Bounds on the lowest ²Σ⁺ and ⁴Σ⁺ levels of He₃H₂⁵⁺ (line, R = 1.5 bohr)

Three electrons move in the continuum around fixed nuclei: He(1), He(2), He(3), H(1) and H(2) lie on a line in that order, with spacing R, where R = 1.5. In atomic units Ĥ = h₁ + h₂ + h₃ + 1/r₁₂ + 1/r₁₃ + 1/r₂₃, with h = −∇²/2 − 2/r_He(1) − 2/r_He(2) − 2/r_He(3) − 1/r_H(1) − 1/r_H(2). Energies omit the nuclear repulsion, 1/1.5 + 2/1.5 + 2·4/1.5 + 2·2/3 + 4/3 + 2·2/4.5 + 2/6 ≈ 11.222. The point group is C∞v, of whose rotations about the z axis only multiples of 45° are used to sort the states. In each of the sectors ²Σ⁺ (totally symmetric) and ⁴Σ⁺, the levels are E₀ ≤ E₁ ≤ …, with each multiplet counted once. Enclose E₀.

Bounds are rounded outwards (lower ones and ρ down, upper ones up). Percentage gaps come from the printed numbers.

The simplest bound unites the centres. With the hydrogen-like g_A = −∇²/2 − 8/r_A, h = (1/4)g_He(1) + (1/4)g_He(2) + (1/4)g_He(3) + (1/8)g_H(1) + (1/8)g_H(2), so dropping the repulsion and filling each g's shells gives at least −72 for doublets (1s² 2s) and −48 for quartets (1s 2s 2p). The states of h below −1.58 are counted by the eigenvalues above 1 of its Birman–Schwinger kernel. Expanding that in 1925 Sturmians, with a bound on the rest, shows that eigenvalue number 24 is at most 0.983, so there are only 23: 9×σ + 5×π + 2×δ. Gaussian orbitals |i⟩ approximate those, and 3×σ + π more allow for correlation. Bounds on their residuals prove h ≥ Σ eᵢ|i⟩⟨i| − 1.58(1 − P), where P projects on all 28. These are the main ones used below, with their radius about the centre of charge, their mean inverse distance from each kind of centre (which shows where they sit) and their e:

orbital | √⟨r²⟩ | ⟨1/r_He(1)⟩ | ⟨1/r_He(2)⟩ | ⟨1/r_He(3)⟩ | ⟨1/r_H(1)⟩ | ⟨1/r_H(2)⟩ | e
1σ | 1.18 | 0.63 | 1.62 | 1.09 | 0.42 | 0.25 | −5.406
2σ | 1.51 | 0.80 | 0.93 | 1.46 | 0.53 | 0.28 | −4.758
3σ | 2.20 | 1.64 | 1.02 | 0.61 | 0.35 | 0.21 | −4.079
4σ | 2.37 | 0.29 | 0.43 | 0.73 | 1.26 | 0.67 | −3.183
1π | 1.7 | 0.47 | 0.74 | 0.65 | 0.39 | 0.25 | −3.052
5σ | 2.2 | 0.41 | 0.66 | 0.58 | 0.35 | 0.24 | −2.525
1δ | 2.5 | 0.36 | 0.47 | 0.45 | 0.33 | 0.24 | −2.031

Without repulsion a configuration has its bare energy, the sum of its e. Bazley's projection restores part of the repulsion: by Cauchy–Schwarz, 1/r₁₂ is at least the operator that is (Q r₁₂ Q)⁻¹ on a set Q of orbital pairs and 0 elsewhere. One use of it is to split Ĥ into pairs, as half the sum of hᵢ + hⱼ + 2/rᵢⱼ. Each term is then above −9.142 (³Σ⁺) as a triplet and −9.298 (¹Σ⁺) as a singlet. That gives (3/4)(−9.142 − 9.298) ≥ −13.830 for doublets, which have on average 3/2 pairs of each kind, and (3/2)(−9.142) ≥ −13.713 for quartets, whose three pairs are all triplets. With the three projected repulsions kept together, a state with an electron outside P is only known to lie above the other two electrons' bound plus that electron's −1.58. That is a ceiling on the bounds, at −9.966 − 1.58 = −11.546 for doublets and −9.631 − 1.58 = −11.211 for quartets. With all pairs in Q, the sectors with the lowest bounds are:

sector | lowest configuration | bare | configurations | E₀ ≥
²Σ⁺ | (1σ)² 2σ | −5.406 − 5.406 − 4.758 = −15.570 | 1124 | −13.494
²Π | (1σ)² 1π | −5.406 − 5.406 − 3.052 = −13.864 | 1416 | −11.916
²Δ | (1σ)² 1δ | −5.406 − 5.406 − 2.031 = −12.843 | 874 | ceiling
⁴Σ⁺ | 1σ 2σ 3σ | −5.406 − 4.758 − 4.079 = −14.243 | 442 | −12.700
⁴Π | 1σ 2σ 1π | −5.406 − 4.758 − 3.052 = −13.216 | 654 | −11.631
⁴Δ | 1σ 2σ 1δ | −5.406 − 4.758 − 2.031 = −12.195 | 386 | ceiling
⁴Σ⁻ | 1σ (1π)² | −5.406 − 3.052 − 3.052 = −11.510 | 318 | ceiling

The next bare energies in ²Σ⁺ are 1σ (2σ)² at −14.922, (1σ)² 3σ at −14.891 and 1σ 2σ 3σ at −14.243. The next bare energies in ⁴Σ⁺ are 1σ 2σ 4σ at −13.347, 1σ 2σ 5σ at −12.689 and 1σ 3σ 4σ at −12.668. With Q limited to pairs of the lowest orbitals (55 s in all), the ceiling and the first two levels' bounds are:

orbitals | ²Σ⁺ ceiling | E₀ ≥ | E₁ ≥ | ⁴Σ⁺ ceiling | E₀ ≥ | E₁ ≥
2 | −11.606 | −14.106 | −13.752 | −11.252 | −13.752 | −12.856
3 | −11.584 | −13.582 | −13.188 | −11.232 | −12.836 | −12.786
4 | −11.582 | −13.568 | −13.137 | −11.226 | −12.766 | −12.172
7 | −11.568 | −13.551 | −13.127 | −11.226 | −12.764 | −12.057
11 | −11.564 | −13.533 | −13.107 | −11.219 | −12.741 | −12.040
23 | −11.559 | −13.520 | −13.091 | −11.217 | −12.721 | −12.027
25 | −11.548 | −13.503 | −13.075 | −11.213 | −12.708 | −12.018
28 | −11.546 | −13.494 | −13.065 | −11.211 | −12.700 | −12.012

For a normalized ψ of K symmetrized correlated Gaussians, λ = ⟨Ĥ⟩ is an upper bound and r = (Ĥ − λ)ψ is the residual. If λ < ρ ≤ E₁, then (Ĥ − E₀)(Ĥ − ρ) ≥ 0, which gives Temple's E₀ ≥ λ − ‖r‖²/(ρ − λ). Even with half its kinetic energy, h is certified to stay above −8.7. So with T the electrons' kinetic energy and any s > 0, Ĥ + c ≥ (T + s)/2 for c = 26.1 + s/2. Dividing the product by Ĥ + c discounts the residual's short wavelengths, and gives the weighted bound E₀ ≥ λ − μ(ρ + c)/(ρ − λ) for a certified μ ≥ 2⟨r|(T + s)⁻¹|r⟩. Both norms are rounded up far enough to cover the rounding of λ.

²Σ⁺ has ρ = −13.065, s = 5 and c = 28.6:

K | λ | ‖r‖² | μ | Temple's bound | weighted bound | seconds
4 | −12.919 | 13.5 | 0.418 | no bound | no bound | 0.3
8 | −13.105 | 11.2 | 0.278 | −293.2 | −121.074 | 0.6
16 | −13.252 | 10.5 | 0.205 | −69.5 | −30.283 | 1.4
32 | −13.334 | 7.22 | 0.0966 | −40.2 | −18.913 | 3.8
64 | −13.376 | 5.03 | 0.0353 | −29.6 | −15.140 | 15
128 | −13.391 | 2.97 | 0.0114 | −22.51 | −13.935 | 51
256 | −13.395 | 1.62 | 0.00281 | −18.31 | −13.528 | 220

In the last row ρ − λ = 0.330, so the weighted bound subtracts 0.00281·15.535/0.330 ≤ 0.133.

⁴Σ⁺ has ρ = −12.012, s = 5 and c = 28.6:

K | λ | ‖r‖² | μ | Temple's bound | weighted bound | seconds
4 | −12.413 | 15.1 | 0.332 | −50.1 | −26.147 | 0.4
8 | −12.530 | 10.4 | 0.154 | −32.7 | −17.462 | 0.8
16 | −12.600 | 9.33 | 0.0827 | −28.5 | −14.934 | 2.1
32 | −12.633 | 5.21 | 0.0329 | −21.03 | −13.512 | 4.8
64 | −12.646 | 2.95 | 0.0114 | −17.30 | −12.945 | 16
128 | −12.6512 | 1.87 | 0.00302 | −15.58 | −12.7296 | 58
256 | −12.6524 | 0.916 | 0.000747 | −14.09 | −12.6718 | 220

In the last row ρ − λ = 0.6404, so the weighted bound subtracts 0.000747·16.588/0.6404 ≤ 0.0194.

Here are the lower bounds together. In brackets is each one's gap to the best upper bound, relative to the ionization energy (the ion's ground energy, from a separate trial function, less this level's upper bound: −9.918 + 13.395 = 3.477 for ²Σ⁺) and the mean electron repulsion (1.528 for ⁴Σ⁺).

method | ²Σ⁺ | ⁴Σ⁺
united centres | −72 (1686%) | −48 (2313%)
bare | −15.570 (63%) | −14.243 (104%)
pairs | −13.830 (13%) | −13.713 (69%)
Bazley, 28 orbitals | −13.494 (2.8%) | −12.700 (3.1%)
Temple | −18.31 (141%) | −14.09 (94%)
weighted | −13.528 (3.8%) | −12.6718 (1.3%)
E₀ ∈ | [−13.494, −13.395] | [−12.6718, −12.6524]

⁴Σ⁺ − ²Σ⁺ is in [0.7232, 0.8416], and the first row whose bound on ⁴Σ⁺ proves that order is "Bazley, 28 orbitals". Adding at least 11.222 for the centres puts ²Σ⁺ above −2.272, at least 3.728 above separated ground-state He⁺ + He⁺ + He⁺ + H⁺ + H⁺ (−2 − 2 − 2 = −6). Adding at least 11.222 for the centres puts ⁴Σ⁺ above −1.450, at least 4.550 above separated ground-state He⁺ + He⁺ + He⁺ + H⁺ + H⁺. The lowest doublet is ²Σ⁺, as the same methods give ²Π ≥ −11.916 and at least −11.546 in every other sector. The lowest quartet is ⁴Σ⁺, as the same methods give ⁴Π ≥ −11.631 and at least −11.211 in every other sector. The last trial functions have these means, which are not bounds (Σ runs over the electrons or their pairs, and equivalent centres are averaged):

state | kinetic energy | r₁₂ | Σ1/rᵢⱼ | Σ1/r_He(1) | Σ1/r_He(2) | Σ1/r_He(3) | Σ1/r_H(1) | Σ1/r_H(2)
²Σ⁺ | 5.493 | 2.04 | 1.915 | 2.577 | 3.499 | 3.264 | 1.355 | 0.770
⁴Σ⁺ | 6.892 | 2.35 | 1.528 | 3.031 | 3.404 | 3.028 | 1.377 | 0.769